Ising chain, with J₁, J₂, J₃, J₄, K and h

An infinite chain has spins σ = ±1. The energy is the sum over i of w = J₁σᵢ₋₁σᵢ + J₂σᵢ₋₂σᵢ + J₃σᵢ₋₃σᵢ + J₄σᵢ₋₄σᵢ + Kσᵢ₋₃σᵢ₋₁σᵢ − hσᵢ. Bound the least energy per site, E₀, over all sequences, for (J₁, J₂, J₃, J₄, K, h) = (−3, −8, 1, 4, 4, 4) and (−2, 1, 3, 3, −2, 8).

A sequence is a walk v → v′ on 16 states, the last four symbols, and w(x) is the cost of appending x. For any function u, u(v′) − u(v) telescopes, so E₀ ≥ min [w + u(v′) − u(v)] over all steps. Any cycle's mean cost is an upper bound, and the best u reaches the minimum mean cycle.

For (−3, −8, 1, 4, 4, 4), no step is cheaper than appending + to −−++, so E₀ ≥ −3 − 8 − 1 − 4 − 4 − 4 = −24.

v | w(+) | w(−)
++++ | −6 | 6
+++− | −8 | 8
++−+ | 10 | −10
++−− | 8 | −8
+−++ | −16 | 16
+−+− | −2 | 2
+−−+ | 0 | 0
+−−− | 14 | −14
−+++ | −14 | 14
−++− | −16 | 16
−+−+ | 2 | −2
−+−− | 0 | 0
−−++ | −24 | 24
−−+− | −10 | 10
−−−+ | −8 | 8
−−−− | 6 | −6

Write the state as abde. A linear program finds the best polynomial u of each degree.
Karp's algorithm finds the cycle (++++−+−−−−), which gives E₀ ≤ −32/5. Gaps are relative to the full range of the energy per site, from the minimum to the maximum mean cycle, 92/5.
Degree 1, 4 coefficients: u = a + 4b + d gives E₀ ≥ −16, a gap of 52%.
Degree 2, 10 coefficients: u = 3b + 3d + 2e + 3ad + 5be gives E₀ ≥ −8, a gap of 8.7%.
Degree 3, 14 coefficients: u = (13a + 28b + 23d + 8e + 28ad + 10ae + 52be + 8abd − 3abe − 18ade + 13bde)/10 gives E₀ ≥ −32/5. Then no excess Δ = w + u(v′) − u(v) + 32/5 is negative:

v | u | Δ(+) | Δ(−)
++++ | 81/5 | 2/5 | 0
+++− | 19/5 | 0 | 8/5
++−+ | 27/5 | 38/5 | 0
++−− | −9 | 88/5 | 8/5
+−++ | −17/5 | 12/5 | 88/5
+−+− | 9 | 2/5 | 0
+−−+ | −29/5 | 16/5 | 68/5
+−−− | −29/5 | 78/5 | 0
−+++ | 43/5 | 0 | 78/5
−++− | −41/5 | 4 | 108/5
−+−+ | 5 | 0 | 42/5
−+−− | 3/5 | 0 | 0
−−++ | −9 | 0 | 156/5
−−+− | 7/5 | 0 | 78/5
−−−+ | −53/5 | 0 | 132/5
−−−− | 9/5 | 0 | 2/5

Δ vanishes along −−−− → −−−+ → −−++ → −+++ → ++++ → +++− → ++−+ → +−+− → −+−− → +−−− → −−−−, which repeats (++++−+−−−−), so E₀ = (J₁ + J₂ − J₃ − 3J₄ − 2K)/5 = −32/5. No other cycle ties. A cheapest fault, …(++++−+−−−−) − (++++−+−−−−)…, pays 2/5 on −−−− → −−−−. Now vary J₂ alone. As E₀ is concave, certificates at the crossings and limits (not shown) prove the whole table.

a ground state | E₀ | range
(+) | 2 + J₂ | J₂ ≤ −17/2
(++++−+−−−−) | (J₂ − 24)/5 | −17/2 ≤ J₂ ≤ −6
(++++−+−−) | −6 | −6 ≤ J₂ ≤ 2
(++++−−) | (−16 − J₂)/3 | 2 ≤ J₂ ≤ 13/2
(+++−−) | (−18 − 3J₂)/5 | 13/2 ≤ J₂ ≤ 19
(++−−) | 4 − J₂ | J₂ ≥ 19

For (−2, 1, 3, 3, −2, 8), no step is cheaper than appending + to −−−+, so E₀ ≥ −2 − 1 − 3 − 3 + 2 − 8 = −15.

v | w(+) | w(−)
++++ | −5 | 5
+++− | 3 | −3
++−+ | −7 | 7
++−− | 1 | −1
+−++ | −7 | 7
+−+− | −7 | 7
+−−+ | −9 | 9
+−−− | −9 | 9
−+++ | −11 | 11
−++− | −3 | 3
−+−+ | −13 | 13
−+−− | −5 | 5
−−++ | −13 | 13
−−+− | −13 | 13
−−−+ | −15 | 15
−−−− | −15 | 15

Karp's algorithm finds the cycle (++++−−−), which gives E₀ ≤ −47/7. Gaps are relative to the full range, 152/7.
Degree 1, 4 coefficients: u = a + 2b + 3d + 3e gives E₀ ≥ −9, a gap of 11%.
Degree 2, 10 coefficients: u = (18a + 21b + 21d + 35e − ab − 2ad + 6de)/7 gives E₀ ≥ −47/7. Then no excess Δ = w + u(v′) − u(v) + 47/7 is negative:

v | u | Δ(+) | Δ(−)
++++ | 14 | 12/7 | 0
+++− | 16/7 | 100/7 | 0
++−+ | 48/7 | 8/7 | 24/7
++−− | −10/7 | 72/7 | 0
+−++ | 58/7 | 8/7 | 24/7
+−+− | −24/7 | 32/7 | 72/7
+−−+ | 8/7 | 0 | 44/7
+−−− | −50/7 | 0 | 68/7
−+++ | 68/7 | 0 | 72/7
−++− | −2 | 88/7 | 72/7
−+−+ | 10/7 | 4/7 | 104/7
−+−− | −48/7 | 68/7 | 80/7
−−++ | 24/7 | 0 | 100/7
−−+− | −58/7 | 24/7 | 148/7
−−−+ | −34/7 | 0 | 128/7
−−−− | −92/7 | 0 | 152/7

Δ vanishes along +−−− → −−−+ → −−++ → −+++ → ++++ → +++− → ++−− → +−−−, which repeats (++++−−−), so E₀ = (3J₁ − J₂ − 5J₃ − 5J₄ + K − h)/7 = −47/7. No other cycle ties. A cheapest fault, …(++++−−−) +++++−−− (++++−−−)…, pays 12/7 on ++++ → ++++. Now vary K alone.

a ground state | E₀ | range
(+) | K − 3 | K ≤ −4
(++++−−−) | (K − 45)/7 | −4 ≤ K ≤ 8/5
(++++−−) | (−17 − K)/3 | 8/5 ≤ K ≤ 26/5
(++++−+−−) | (−14 − 3K)/4 | 26/5 ≤ K ≤ 46/7
(+++−+−−) | (−13 − 7K)/7 | K ≥ 46/7